Weighted clusters for the transverse-field Ising model on a bond-depleted triangular lattice, J = (−0.2, 0.5, −1, 0.6), h = 0.3

Spins 1/2 with Pauli matrices X, Y, Z sit on an infinite triangular lattice with 1/3 of its bonds removed. Its 2D cell has four sites (A, B1, B2, C), and B1(−1,0) is B1 shifted by (−1,0) cells. Each cell's eight bonds form four symmetry classes:
class 1, J₁ = −0.2: A–B1, A–B1(−1,0), A–B2, A–B2(−1,0) (making one-dimensional strands)
class 2, J₂ = 0.5: B1–B2 (making dimers)
class 3, J₃ = −1: A–C, A–C(0,1) (making chains)
class 4, J₄ = 0.6: B1–B2(0,1) (making dimers)
H = Σ J ZᵢZⱼ − h Σ Xᵢ counts each bond once, with h = 0.3. Bound the ground-state energy per site, e.

Bounds are rounded outwards (lower ones down, upper ones up). Gaps and percentages come from the printed numbers.

Let z₁, z₂, z₃, z₄ be the means of ⟨ZZ⟩ over each class and x(A), x(B), x(C) those of ⟨X⟩ over each letter's sites. Then e = −0.2 z₁ + 0.125 z₂ − 0.5 z₃ + 0.15 z₄ − 0.075 x(A) − 0.15 x(B) − 0.075 x(C). A site's X term anticommutes with its half of its bonds, of norm 1.4 at an A site, 0.75 at a B site and 1 at a C site. Their squares add, so e ≥ −(1/4)√(0.3² + 1.4²) − (1/2)√(0.3² + 0.75²) − (1/4)√(0.3² + 1²) ≥ −1.0229.

Any state bounds e from above. These repeat a unit along the given cell vectors, perhaps with commuting or disjoint gates on top, so that interval arithmetic can evaluate them on the infinite lattice.
optimized unit | repeated by | e ≤
four unentangled spins | (1,0) (0,1) | −0.8094
four spins with 8 commuting gates exp(−iθSᶻSᶻ), one a bond, in local axes | (1,0) (0,1) | −0.8100
two 12-site clusters | (3,0) (1,2) | −0.8100
one 16-site cluster joined by two 4-site gates | (2,0) (1,−2) | −0.8101

For Anderson's cluster bound, spread one cell's total couplings, −0.8 for z₁, 0.5 for z₂, −2 for z₃, 0.6 for z₄, −0.3 for x(A), −0.6 for x(B) and −0.3 for x(C), over the matching terms in a cluster, to make an operator W. Averaged over its symmetry copies, ⟨W⟩ = 4e in the ground state, so e ≥ λ/4 for its lowest eigenvalue λ. The weights can be tuned, and other terms added with weights that cancel over equivalent places, since neither changes that average. These are five of 37 clusters tried with tuned weights, each the best trade-off of bound and simplicity in its size range, except IV, picked as a weaker contrast:
I, a pentagon with two of its ten neighbours: A, B2, B1(0,−1), A(0,−1), C, B1, B2(0,−1)
II, a triangle with four of its seven neighbours and two further sites: A, B1, B2, C, C(0,1), B1(0,−1), B2(0,1), A(0,1), A(0,−1)
III, a triangle with five of its seven neighbours and two further sites: A, B1, B2, A(1,0), C, C(0,1), B1(0,−1), B2(0,1), A(0,1), A(0,−1)
IV, A with its six neighbours and four further sites: A, C, C(0,1), B1, B2, B1(−1,0), B2(−1,0), B1(0,−1), B2(0,1), B1(−1,−1), B2(−1,1)
V, a class-4 bond with its six neighbours and four further sites: B1, B2(0,1), B2, B1(0,1), A, A(1,0), A(0,1), A(1,1), C(0,1), C(1,1), B1(0,−1), B2(0,2)

The table has certified lower bounds on e, with the number of free weights in brackets. The gap is from a row's best bound to the best trial state's energy, relative to that energy's magnitude, 0.8101.
cluster | sites | bonds by class | equal weights | tuned weights | added pair terms | added three-site terms | gap | seconds
I | 7 | 4+2+2+1 | −0.8330 | −0.8145 (2) | −0.8144 (4) | −0.8143 (6) | 0.52% | 0.3
II | 9 | 4+1+4+2 | −0.8255 | −0.8127 (4) | −0.8127 (14) | −0.8125 (46) | 0.30% | 1
III | 10 | 6+1+4+2 | −0.8352 | −0.8127 (6) | −0.8126 (21) | −0.8125 (88) | 0.30% | 13
IV | 11 | 4+2+2+4 | −0.8229 | −0.8191 (1) | −0.8143 (7) | −0.8143 (23) | 0.52% | 2
V | 12 | 8+2+4+3 | −0.8181 | −0.8119 (4) | −0.8117 (14) | not run | 0.20% | 4
On V, tuned weights close 78% of the gap from −0.8181 and added pair terms 2.5%. The 10 sites of III beat the 11 of IV by 0.0018.

Number the sites of II from 1 to 9. Each row's terms share its weight evenly.
for | terms | equal weight | mean in a ground state of that W | tuned weight
z₁ | 1–2, 1–3 | −0.4 | 0.007 | −0.58
z₁ | 6–9, 7–8 | −0.4 | 0.256 | −0.22
z₂ | 2–3 | 0.5 | −0.917 | 0.5
z₃ | 1–4, 1–5 | −1 | 0.981 | −1.13
z₃ | 4–9, 5–8 | −1 | 0.962 | −0.87
z₄ | 2–7, 3–6 | 0.6 | −0.687 | 0.6
x(A) | 1 | −0.1 | 0.107 | −0.18
x(A) | 8, 9 | −0.2 | 0.217 | −0.12
x(B) | 2, 3 | −0.3 | 0.326 | −0.47
x(B) | 6, 7 | −0.3 | 0.611 | −0.13
x(C) | 4, 5 | −0.3 | 0.159 | −0.3
Equal weights let z₁ be 0.007 on 1–2 but 0.256 on the equivalent 6–9. Tuning gives these two terms the weights −0.29 and −0.11, and both means become 0.043 in a mixture of the tuned W's lowest states. With these rounded weights, interval Cholesky factorization proves W ≥ −3.2508, so e ≥ −0.8127.

The best lower bound is the table's entry for V with added pair terms, whose certificate isn't printed. So −0.8117 ≤ e ≤ −0.8101. Diagonalizing 16 sites with periods (2,0) (0,2) gives an uncertified −0.8124, which the lower bound rules out for the infinite lattice.

Retuning cluster III, without added terms, at other values of h gives these bounds, beside some of its uncertified means:
h | e ≥ | x(A) | x(B) | x(C)
0.1 | −0.7790 | 0.05 | 0.11 | 0.05
0.5 | −0.8853 | 0.27 | 0.65 | 0.27
0.7 | −0.9920 | 0.41 | 0.80 | 0.41
1.1 | −1.2792 | 0.71 | 0.92 | 0.70
Used as a trial state at another h, the original ground state has energy e + (−0.25 x(A) − 0.5 x(B) − 0.25 x(C))(h − 0.3), which can't be below that row's bound. Since e ≤ −0.8101, h = 0.5 gives 0.25 x(A) + 0.5 x(B) + 0.25 x(C) ≤ (−0.8853 + 0.8101)/(−0.2) ≤ 0.376 and h = 0.1 gives 0.25 x(A) + 0.5 x(B) + 0.25 x(C) ≥ (−0.7790 + 0.8101)/0.2 ≥ 0.155.